Ground-state energy in 8 dimensions of matter with the Gaussian core exp(−3r²)

Identical classical particles lie in 8 dimensions at mean density 1, with the pair energy v(r) = exp(−3r²). Bound e₀, the infimum of the energy per particle e over all periodic configurations, with any cell and any number of particles in it.

Bounds are rounded outwards (lower ones down, upper ones up). Gaps come from the printed bounds, and shares of the slack are rounded so that they add up.

Write v = s + w with s ≥ 0 and ŵ ≥ 0. This Gaussian has v̂(0) = (π/3)⁴ = 1.203, more than v(0) = 1, so take w = v and s = 0. Poisson summation gives
e = b + ½ Σ n s(r) + ½ Σ m ŵ(k),
where n is the mean number of partners at distance r, m ≥ 0 is the Bragg intensity at |k| > 0 (1 for each reciprocal vector of a lattice), and transforms use exp(−2πik·x). Both sums are nonnegative, as in Onsager's argument, so e₀ ≥ b = [ŵ(0) − w(0)]/2 ≈ (1.20258 − 1)/2, which rounds down to 0.10129.

Crystals, with the nonzero sum taken over all shells and its tail bounded:
crystal | first two r (n) | first two k (m) | ½ Σ m ŵ | e, at most
E₈ | 1.414 (240), 2 (2160) | 1.414 (240), 2 (2160) | 0.20285 | 0.3042
D₈* | 1.091 (16), 1.542 (368) | 1.297 (112), 1.834 (1136) | 0.27712 | 0.3785
D₈ | 1.297 (112), 1.834 (1136) | 1.091 (16), 1.542 (368) | 0.2833 | 0.3846
A₈* | 1.082 (18), 1.431 (72) | 1.233 (72), 1.743 (756) | 0.312913 | 0.4143
A₈ | 1.233 (72), 1.743 (756) | 1.082 (18), 1.431 (72) | 0.3185 | 0.4198
ℤ⁸ | 1 (16), 1.414 (112) | 1 (16), 1.414 (112) | 0.4673 | 0.5686
Carried to more digits, the first has e ≤ 0.30413752.

The sums can't both be small. For any radial Schwartz function g, Σ n g(r) − Σ m ĝ(k) = ĝ(0) − g(0), so g ≤ s and ĝ ≥ −ŵ give Cohn and Kumar's bound e₀ ≥ b + [ĝ(0) − g(0)]/2. One shell, the same in r and k, satisfies this identity for every cubic in x = πr² times e⁻ˣ if x² − 9x + 15 = 0 and n = m = eˣ/((1/2)x − 1). The larger root is x = 6.791, so r = 1.4703 and n = 371.5. A cubic can thus gain at most (371.5/2)(0 + 0.0009806), which rounds up to 0.183. With x = πr² and y = πk², the transform takes x, x², x³ times e⁻ˣ to 4 − y, 20 − 10y + y², 120 − 90y + 18y² − y³ times e⁻ʸ. So
g = (−0.647 + 0.0229x + 0.0357x² − 0.0037x³) e⁻ˣ has
ĝ = (−0.2854 − 0.0469y − 0.0309y² + 0.0037y³) e⁻ʸ.
Interval arithmetic proves both inequalities for this pair, which gains 0.1808: e₀ ≥ 0.282.

Optimized polynomials, verified in the same way. Gaps are relative to the correlation energy, 0.2972, by which the upper bound undercuts the 0.6013 of uncorrelated particles. The shells (uncertified) are the first with a weight over 0.001 in the relaxed optimum, the cheapest n, m ≥ 0 that obey Poisson's formula to that degree. No configuration need have them.
degree | r (n) | k (m) | lower bound | gap | seconds
3 | 1.47 (372) | 1.47 (372) | 0.2834 | 7.0% | 0.04
7 | 1.425 (262), 2.075 (3546) | 1.425 (262), 2.075 (3546) | 0.30053 | 1.2% | 0.05
11 | 1.417 (245), 2.02 (2488) | 1.417 (245), 2.02 (2488) | 0.303302 | 0.28% | 0.07
19 | 1.414 (240), 2.002 (2187) | 1.414 (240), 2.002 (2187) | 0.3040752 | 0.021% | 0.08
31 | 1.414 (240), 2 (2161) | 1.414 (240), 2 (2161) | 0.30413509 | 0.00082% | 0.1
So 0.30413509 ≤ e₀ ≤ 0.30413752. Cohn, Kumar, Miller, Radchenko and Viazovska proved the E₈ lattice optimal for every Gaussian, so it is the true ground state here.

On the E₈ crystal, the slack n (s − g)/2 or m (ŵ + ĝ)/2 of the last g is shared as under 0.1% at r = 1.414, 0.1% at r = 2, 0.2% at r = 2.449, under 0.1% at k = 1.414, under 0.1% at k = 2, 0.2% at k = 2.449 and 99.5% farther out.

With the g of degree 31, Σ n (s − g) is at most twice the gap of 2.43×10⁻⁶ in any configuration at least as good as the best crystal here. For r ≤ 1.15, s − g ≥ 0.0027, so a particle averages at most 0.0018 partners there, where an ideal gas has 12. For r ≤ 1.25, s − g ≥ 0.00058, so a particle averages at most 0.0084 partners there, where an ideal gas has 24. For 1.55 ≤ r ≤ 1.75, s − g ≥ 1.9×10⁻⁵, so a particle averages at most 0.26 partners there, where an ideal gas has 222.